Stability against breakup of charges (+3, −1, −1, −1) of masses (∞, 5, 5, 1)

Four point charges move in continuous three-dimensional space, with H = Σ pᵢ²/2mᵢ + Σᵢ<ⱼ qᵢqⱼ/rᵢⱼ and ħ = 1. Particles 1 to 4 have charges +3, −1, −1, −1 and masses ∞, 5, 5, 1. E is the bottom of the spectrum, with identical particles symmetric in space. Labels such as 12 name groups of particles. Is there a bound state, and by how much?

All bounds are rounded outwards (lower ones down, upper ones up). Percentages come from the printed numbers and, except the first trial function's, are rounded down.

By the HVZ theorem the continuum starts at the lowest breakup into two fragments. A trial energy proves binding only against lower bounds on those. A fragment with no attraction counts as 0, and a pair with attraction −g/r and ν = 1/mᵢ + 1/mⱼ has −g²/(2ν). Triples are bounded below by a verified local energy (Barta) or by their pairs. Upper bounds come from Gaussians or from their own breakups. Rounded outwards:
12, 13: g = 3, ν = 0.2, energy −22.5
14: g = 3, ν = 1, energy −4.5
123: [−36.554, −36.399], at least 61% below its pair 12
124, 134: [−24.612, −24.565], at least 9.1% below its pair 12

The breakups, up to symmetry, are:
fragments | their charges | energy
123 + 4 | +1, −1 | [−36.554, −36.399]
124 + 3 | +1, −1 | [−24.612, −24.565]
12 + 34 | +2, −2 | −22.5
14 + 23 | +2, −2 | −4.5
234 + 1 | −3, +3 | 0
The lowest is 123 + 4. If the lowest breakup has oppositely charged fragments, their 1/r tail binds them. Here every breakup is of that type. So the system is bound whatever a trial function gives.

A first trial function is exp(−Σ aᵢⱼrᵢⱼ²), with a₁₂ = a₁₃ = 50, a₁₄ = 0.29 and the rest zero. Its kinetic energy is (3/2)Σaν ≈ (3/2)(2 × 50 × 0.2 + 0.29 × 1) ≈ 30.4. Each ⟨1/r⟩ is √(8/(πΩ)), where Ω is the pair's resistance in a network of conductances aᵢⱼ: Ω₁₂ = Ω₁₃ = 0.02000, Ω₁₄ = 3.448, Ω₂₃ = 0.04000, Ω₂₄ = Ω₃₄ = 3.468. The potential energy is −6 × 11.28 − 3 × 0.8594 + 7.979 + 2 × 0.8569 ≈ −60.6. The total, about −30.2, is 17% short of −36.554.

Sums of such Gaussians, symmetrized and with every aᵢⱼ locally optimized as a random search adds terms, under a growing cap on their widths, give in ball arithmetic the upper bounds U. Margins are relative, and rounded down.
Gaussians | U | margin below −36.554 | below −36.399 (no proof) | seconds
1 | −32.9 | −10.0% | −9.62% | 0.02
3 | −36.4 | −0.422% | 0.00274% | 0.08
8 | −36.8 | 0.672% | 1.10% | 0.3
20 | −36.909 | 0.971% | 1.40% | 0.9
60 | −36.928 | 1.02% | 1.45% | 2.9
200 | −36.929 | 1.02% | 1.45% | 14

U first passes −36.554 with eight Gaussians. The system is bound, by at least 0.375. A separate splitting of H into triples gives E ≥ −37.09, so the binding energy is at most 0.691.

In the last trial state (⟨1/r⟩ is rounded so as to raise the energy, and ⟨r⟩ is uncertified):
pairs | qᵢqⱼ | ⟨1/r⟩ | ⟨r⟩ | ⟨r⟩ of the pair alone
12, 13 | −3 | 13.427 | 0.115 | 0.100
14 | −3 | 1.0818 | 1.42 | 0.500
23 | +1 | 7.8288 | 0.173 | –
24, 34 | +1 | 1.0609 | 1.42 | –